The anatomy of a DQG certificate for cyclic CH₄P₂, (10e, 10o)

The model geometry is C2, with these bond lengths in Å: each C–P 1.86; P1–P2 2.21; C–H1, C–H2 1.09; P1–H3, P2–H4 1.43. Angles: H1–C–P1 115°, H2–C–P1 118°, H3–P1–C 96°. Dihedrals: P2–C–P1–H3 90°, H1–C–P1–P2 about 113°, H2–C–P1–P2 about −110°. H is the Coulomb Hamiltonian of 10 electrons in the 10 natural orbitals of a ¹A CASSCF/def2-SVP solution, with 15 inner orbitals (8 a, 7 b) kept full. This finite model is defined by its integrals in double precision, and its lower bounds say nothing about the continuum.

Orbitals (C2 labels; main atomic weights):
1 (b): σ(P–H); P 3p 47%, H3/H4 1s 42%
2 (a): σ(C–P, P–P, P–H); P 3p 54%, H3/H4 1s 25%
3 (a): σ(C–P, P–H); P 3p 40%, H3/H4 1s 28%, C 2p 20%
4 (b): σ(C–P); C 2p 53%, P 3p 43%
5 (a): σ(P1–P2); P 3p 94%
6 (b): σ*(P1–P2); P 3p 80%, C 2p 18%
7 (a): σ*(C–P); P 3p 42%, C 2p 26%
8 (b): σ*(C–P, P–P); P 3p 61%, C 2p 18%
9 (b): σ*(P–P, P–H); H3/H4 1s 44%, P 3p 30%
10 (a): σ*(P–H); P 3p 48%, H3/H4 1s 41%

The determinant Φ with occupations |2222200000⟩ lies at −721.4008 hartree. E is H's lowest singlet eigenvalue, in millihartree (mEh) from there, and −E will be called the correlation energy. Which spin and symmetry blocks of the D, Q and G conditions carry the lower bound, and which squares hold its slack?

Energy bounds are rounded outwards (lower ones down, upper ones up). The gaps and percentages that follow come from the printed numbers, except the channels' shares in Φ and Ψ, which are rounded to add up to 100%.

⟨H⟩ is linear in the one- and two-electron density matrices (the moments), so its minimum under conditions that every state obeys is a lower bound, here certified in interval arithmetic. The minimizing moments are called the optimum. With annihilators a, occupations n = a†a and their total N, ⟨B†B⟩ ≥ 0 for any linear combination B of monomials aa (D), a†a† (Q) or a†a (G). The moments are spin-invariant, and obey the sum rules ⟨X(N − 10)⟩ = ⟨XS_z⟩ = 0 for X = 1 or a†a. So the 10 electrons form 15 singlet and 30 triplet pairs, as do the 10 holes. The singlet operators are P(p,q) = (a_p↑a_q↓ + a_q↑a_p↓)/√2, P(p,p) = a_p↑a_p↓ and C(p,q) = (a†_p↑a_q↑ + a†_p↓a_q↓)/√2, and the triplets are represented by R(p,q) = a_p↑a_q↑ and M(p,q) = a†_p↑a_q↓. Each condition thus splits into a singlet and a triplet channel, which are matrices with a row for each operator.

Full CI (9,752 ¹A functions) gives a state Ψ with the leading weights |2222200000⟩ 0.928, |2222020000⟩ 0.011, |1122200011⟩ 0.0041, |2221111000⟩ 0.0036, |1212200011⟩ 0.0033, |2211211000⟩ 0.0032 and occupations 1.979, 1.978, 1.973, 1.965, 1.957, 0.050, 0.029, 0.024, 0.024, 0.021. Ψ proves E ≤ −90.66 and is numerically exact, so a lower bound's gap to that is its own slack. DQG gives E ≥ −100.77 in 4.0 s, a gap of 10.11 mEh, or 11% of the correlation energy.

The multipliers found write H − L = Σ w B†B, with L the bound and w ≥ 0 in mEh, up to the sum rules and the spin average. So in Φ the squares add up to −L = 100.77 mEh. These are the largest, with the leading terms of each normalized B (all such details are uncertified).
block | terms of B that annihilate Φ | its other terms | w | ⟨B†B⟩ in Φ | product
G singlet A | 0.44 C(3,7) − 0.30 C(4,8) − 0.30 C(2,7) + … | −0.22 C(4,4) + 0.18 C(1,1) + 0.07 C(7,3) − 0.07 C(6,4) + 0.06 C(5,5) + … | 1180 | 0.017 | 20.1
G singlet B | 0.52 C(1,10) − 0.41 C(2,9) − 0.31 C(3,8) + … | −0.09 C(6,5) + 0.07 C(10,1) − 0.05 C(9,2) − 0.05 C(8,3) + 0.04 C(8,5) + … | 683 | 0.022 | 15.0
G singlet A | 0.49 C(1,9) − 0.38 C(3,10) − 0.33 C(2,10) + … | −0.16 C(5,5) + 0.15 C(1,1) − 0.06 C(4,4) + 0.06 C(9,1) + 0.05 C(8,4) + … | 697 | 0.014 | 9.76
G triplet B | 0.61 M(1,10) − 0.46 M(2,9) − 0.42 M(3,9) + … | −0.06 M(10,1) + 0.06 M(9,2) + 0.05 M(9,3) + 0.04 M(8,3) + 0.03 M(6,5) + … | 575 | 0.012 | 6.90
That is 51% of the sum.

In Ψ they add up to the gap, and the bound would be exact if every B annihilated Ψ. These are the largest there.
block | terms of B that annihilate Φ | its other terms | w | ⟨B†B⟩ in Ψ | product
G singlet B | 0.61 C(6,7) − 0.35 C(4,3) + 0.32 C(3,4) + … | −0.02 C(6,5) + … | 125 | 0.0044 | 0.550
G singlet B | 0.41 C(9,10) + 0.34 C(10,9) − 0.34 C(2,1) + … | 0.06 C(6,5) − 0.02 C(7,4) − 0.02 C(8,2) − 0.02 C(8,5) − 0.01 C(9,3) + … | 1260 | 0.00040 | 0.504
G singlet B | 0.62 C(5,6) − 0.37 C(5,8) + 0.24 C(3,4) + … | 0.08 C(6,5) − 0.05 C(7,4) − 0.04 C(8,2) − 0.03 C(8,5) − 0.03 C(9,3) + … | 257 | 0.0018 | 0.463
G singlet A | 0.44 C(3,7) − 0.30 C(4,8) − 0.30 C(2,7) + … | −0.22 C(4,4) + 0.18 C(1,1) + 0.07 C(7,3) − 0.07 C(6,4) + 0.06 C(5,5) + … | 1180 | 0.00036 | 0.425
That is 19% of the sum.

Each channel's share of those two sums, over all its squares before rounding, and the bound without it:
channel | rows | in Φ | in Ψ | E ≥ without it | factor on the gap
D singlet | 55 | 7% | 6% | −104.23 | ×1.34
D triplet | 45 | < 1% | 3% | −100.87 | ×1.01
Q singlet | 55 | 8% | 6% | −103.77 | ×1.30
Q triplet | 45 | < 1% | 5% | −101.06 | ×1.03
G singlet | 100 | 61% | 62% | −683 | ×58.6
G triplet | 100 | 24% | 18% | −116.5 | ×2.56

Without the G singlet, the optimum violates G, for example on orbitals 1 [σ(P–H)], 2 [σ(C–P, P–P, P–H)], 3 [σ(C–P, P–H)] and 4 [σ(C–P)]. Take B₁ = a†₃↑a₄↑, B₂ = a†₁↑a₂↑ and B₃ = a†₁↓a₂↓.
rounded mean of | Ψ | optimum
B₁†B₁ = (1−n₃↑)n₄↑ = n₄↑ − n₃↑n₄↑ | 0.013 | 0.180
B₂†B₂ = (1−n₁↑)n₂↑ = n₂↑ − n₁↑n₂↑ | 0.010 | 0.089
B₃†B₃ = (1−n₁↓)n₂↓ = n₂↓ − n₁↓n₂↓ | 0.010 | 0.089
B₁†B₂ = a†₄↑a₃↑a†₁↑a₂↑ = a†₁↑a†₄↑a₃↑a₂↑ | 0.000 | −0.156
B₁†B₃ = a†₄↑a₃↑a†₁↓a₂↓ = a†₁↓a†₄↑a₃↑a₂↓ | 0.001 | −0.147
B₂†B₃ = a†₂↑a₁↑a†₁↓a₂↓ = −a†₁↓a†₂↑a₂↓a₁↑ | 0.003 | −0.119
For B = B₁ + B₂ + B₃, the last column gives ⟨B†B⟩ = 0.180 + 0.089 + 0.089 − 2×0.156 − 2×0.147 − 2×0.119 = −0.486, against 0.041 in Ψ.

Without the G triplet, the optimum violates G, for example on orbitals 5 [σ(P1–P2)], 6 [σ*(P1–P2)] and 8 [σ*(C–P, P–P)]. Take B₁ = a†₆↑a₈↓ and B₂ = a†₅↑a₅↓.
rounded mean of | Ψ | optimum
B₁†B₁ = (1−n₆↑)n₈↓ = n₈↓ − n₆↑n₈↓ | 0.0079 | 0.0036
B₂†B₂ = (1−n₅↑)n₅↓ = n₅↓ − n₅↑n₅↓ | 0.0049 | 0.0012
B₁†B₂ = a†₈↓a₆↑a†₅↑a₅↓ = a†₅↑a†₈↓a₆↑a₅↓ | 0.0008 | 0.0048
In the last column the cross term's size exceeds the Cauchy–Schwarz limit √(0.0036×0.0012) = 0.0021. For B = B₁ − B₂, ⟨B†B⟩ = 0.0036 + 0.0012 − 2×0.0048 = −0.0048, against 0.0112 in Ψ.

Without the D singlet, the optimum violates D, for example on orbitals 5 [σ(P1–P2)], 6 [σ*(P1–P2)] and 10 [σ*(P–H)]. Take B₁ = a₅↓a₅↑, B₂ = a₆↓a₆↑ and B₃ = a₁₀↓a₁₀↑.
rounded mean of | Ψ | optimum
B₁†B₁ = n₅↑n₅↓ | 0.974 | 0.971
B₂†B₂ = n₆↑n₆↓ | 0.015 | 0.016
B₃†B₃ = n₁₀↑n₁₀↓ | 0.004 | 0.007
B₁†B₂ = a†₅↑a†₅↓a₆↓a₆↑ | −0.107 | −0.121
B₁†B₃ = a†₅↑a†₅↓a₁₀↓a₁₀↑ | −0.004 | −0.034
B₂†B₃ = a†₆↑a†₆↓a₁₀↓a₁₀↑ | 0.001 | −0.006
For B = B₁ + 5B₂ + 4B₃, the last column gives ⟨B†B⟩ = 0.971 + 25×0.016 + 16×0.007 − 10×0.121 − 8×0.034 − 40×0.006 = −0.239, against 0.351 in Ψ.

Without the Q singlet, the optimum violates Q, for example on orbitals 4 [σ(C–P)], 5 [σ(P1–P2)] and 6 [σ*(P1–P2)]. Take B₁ = a†₆↑a†₆↓, B₂ = a†₅↑a†₅↓ and B₃ = a†₄↑a†₄↓.
rounded mean of | Ψ | optimum
B₁†B₁ = (1−n₆↑)(1−n₆↓) = 1 − n₆↑ − n₆↓ + n₆↑n₆↓ | 0.965 | 0.964
B₂†B₂ = (1−n₅↑)(1−n₅↓) = 1 − n₅↑ − n₅↓ + n₅↑n₅↓ | 0.017 | 0.018
B₃†B₃ = (1−n₄↑)(1−n₄↓) = 1 − n₄↑ − n₄↓ + n₄↑n₄↓ | 0.009 | 0.011
B₁†B₂ = a₆↓a₆↑a†₅↑a†₅↓ = a†₅↑a†₅↓a₆↓a₆↑ | −0.107 | −0.117
B₁†B₃ = a₆↓a₆↑a†₄↑a†₄↓ = a†₄↑a†₄↓a₆↓a₆↑ | −0.048 | −0.061
B₂†B₃ = a₅↓a₅↑a†₄↑a†₄↓ = a†₄↑a†₄↓a₅↓a₅↑ | 0.003 | −0.006
For B = B₁ + 4B₂ + 4B₃, the last column gives ⟨B†B⟩ = 0.964 + 16×0.018 + 16×0.011 − 8×0.117 − 8×0.061 − 32×0.006 = −0.188, against 0.237 in Ψ.

Dropping a single symmetry block of G gives these lower bounds, and factors on the gap.
symmetry | rows | singlet | triplet
A | 50 | −200.7 (×10.9) | −110.26 (×1.94)
B | 50 | −382 (×28.8) | −109.77 (×1.89)